The magnetization curve of the spin-½ Heisenberg dimerized J₁–J₂ chain

Each cell n ∈ ℤ has spins aₙ and bₙ of length ½ (ħ = 1), and

H = H₀ − h Sᶻ_total, with H₀ = Σₙ [aₙ·bₙ + 0.25 bₙ·aₙ₊₁ + 0.75 (aₙ·aₙ₊₁ + bₙ·bₙ₊₁)].

Bound M, the ground state's Sᶻ per cell, for h ≥ 0.

Bounds on energies, M and h are rounded outwards (lower ones down, upper ones up). Widths come from the printed bounds.

Let e(h) be the ground-state energy per cell. At h = 0.6, the translates of

K = 0.28 a₁·b₁ + 0.72 a₂·b₂ + 0.88 b₁·a₂ − 0.63 b₂·a₃ + 0.44 a₁·a₂ + 0.31 a₂·a₃ + 0.75 b₁·b₂ − 0.16 aᶻ₁ − 0.42 aᶻ₂ − 0.02 aᶻ₃ − 0.32 bᶻ₁ − 0.28 bᶻ₂

add up to H. The lowest sectors of K begin at −0.645 for total Sᶻ = −3/2 (5 states), −1.091 for −½ (10), −1.079 for ½ (10) and −1.076 for 3/2 (5). So e(0.6) ≥ −1.091.

Below, L ≤ e comes in the same way from clusters of up to nine spins, with the best added operator that cancels between translates. These are separate certificates, which are not printed, and L(0.6) = −0.9501 improves on the bound from K. A matrix-product state with ⟨H₀⟩ ≤ ε and magnetization m (both rounded safely) gives e ≤ U = ε − hm, rounded up. Reversing all spins shows that M ≥ 0 for h > 0. A ground state at h is a trial state at h′, so (h′ − h)M ≤ U(h) − L(h′), and the best h′ on each side gives the last column. A cluster certificate proves M = 1 for h > 2.501.

h | ε | m | U | L | proved M
0 | −0.9424 | 0 | −0.9424 | −0.9498 | within ±0.013
0.2 | −0.9424 | 0 | −0.9424 | −0.9498 | 0 to 0.020
0.4 | −0.9424 | 0 | −0.9424 | −0.9498 | 0 to 0.039
0.6 | −0.9236 | 0.0316 | −0.9425 | −0.9501 | 0 to 0.21
0.8 | −0.8351 | 0.1611 | −0.9639 | −0.983 | 0.06 to 0.29
1 | −0.7597 | 0.2451 | −1.0048 | −1.023 | 0.13 to 0.38
1.2 | −0.6747 | 0.3224 | −1.0615 | −1.079 | 0.19 to 0.44
1.4 | −0.5769 | 0.3977 | −1.1336 | −1.153 | 0.27 to 0.52
1.6 | −0.4657 | 0.4719 | −1.2207 | −1.237 | 0.35 to 0.59
1.8 | −0.3404 | 0.5455 | −1.3223 | −1.339 | 0.42 to 0.66
2 | −0.1956 | 0.6217 | −1.439 | −1.455 | 0.50 to 0.72
2.2 | −0.0152 | 0.7075 | −1.5717 | −1.583 | 0.58 to 0.82
2.4 | 0.2606 | 0.8269 | −1.7239 | −1.735 | 0.70 to 0.95
2.6 | 0.6875 | 1 | −1.9125 | −1.9125 | 1

The trial energy −0.9424 exceeds L(0.6) by at most 0.0077, so M ≤ 0.0077/(0.6 − h) below 0.6. For 0 < h ≤ 0.3, this keeps M within 0 to 0.026. The trial state at h = 0 has, averaged over n, ⟨aₙ·bₙ⟩ = −0.553, ⟨bₙ·aₙ₊₁⟩ = 0.193, ⟨aₙ·aₙ₊₁⟩ = −0.291 and ⟨bₙ·bₙ₊₁⟩ = −0.291.

At h = 0.2, the rows 0 and 0.6 give (−0.9498 + 0.9424)/0.2 ≤ M ≤ (−0.9424 + 0.9501)/0.4. That interval depends on the cluster (a run of sites in the order a₁, b₁, a₂, …) as follows. The row a₁…a₃ beats the −1.091 of K on the same cluster, because K has only simple weights and no other added operator.

best of up to three clusters of each length, by the sum of both L | L(0) | L(0.6) | M(0.2) | width, as a part of saturation | time
a₁…b₂ | −1.233 | −1.233 | 0 to 0.73 | 73% | 0.06 s
a₁…a₃ | −1.037 | −1.061 | 0 to 0.30 | 30% | 0.1 s
b₁…a₄ | −0.974 | −0.987 | 0 to 0.12 | 12% | 0.1 s
a₁…a₄ | −0.963 | −0.963 | 0 to 0.052 | 5.2% | 0.2 s
a₁…b₄ | −0.963 | −0.963 | 0 to 0.052 | 5.2% | 0.6 s
first table (up to 9 spins) | −0.9498 | −0.9501 | 0 to 0.020 | 2.0% | 5 s

The rounded table can't prove an exactly flat plateau, but it limits how wide one can be. A state of magnetization M has ⟨H₀⟩ ≥ L + hM for every row of the first table. To be a ground state it must lie at or below every trial energy, which is possible only between the fields listed here for chosen values of M.

M | ⟨H₀⟩ ≥ | lowest h | highest h
0 | −0.9498 | 0 | (−0.8351 + 0.9498)/0.1611 ≤ 0.72
1/2 | −0.437 | (−0.437 + 0.5769)/(0.5 − 0.3977) ≥ 1.36 | (−0.1956 + 0.437)/(0.6217 − 0.5) ≤ 1.99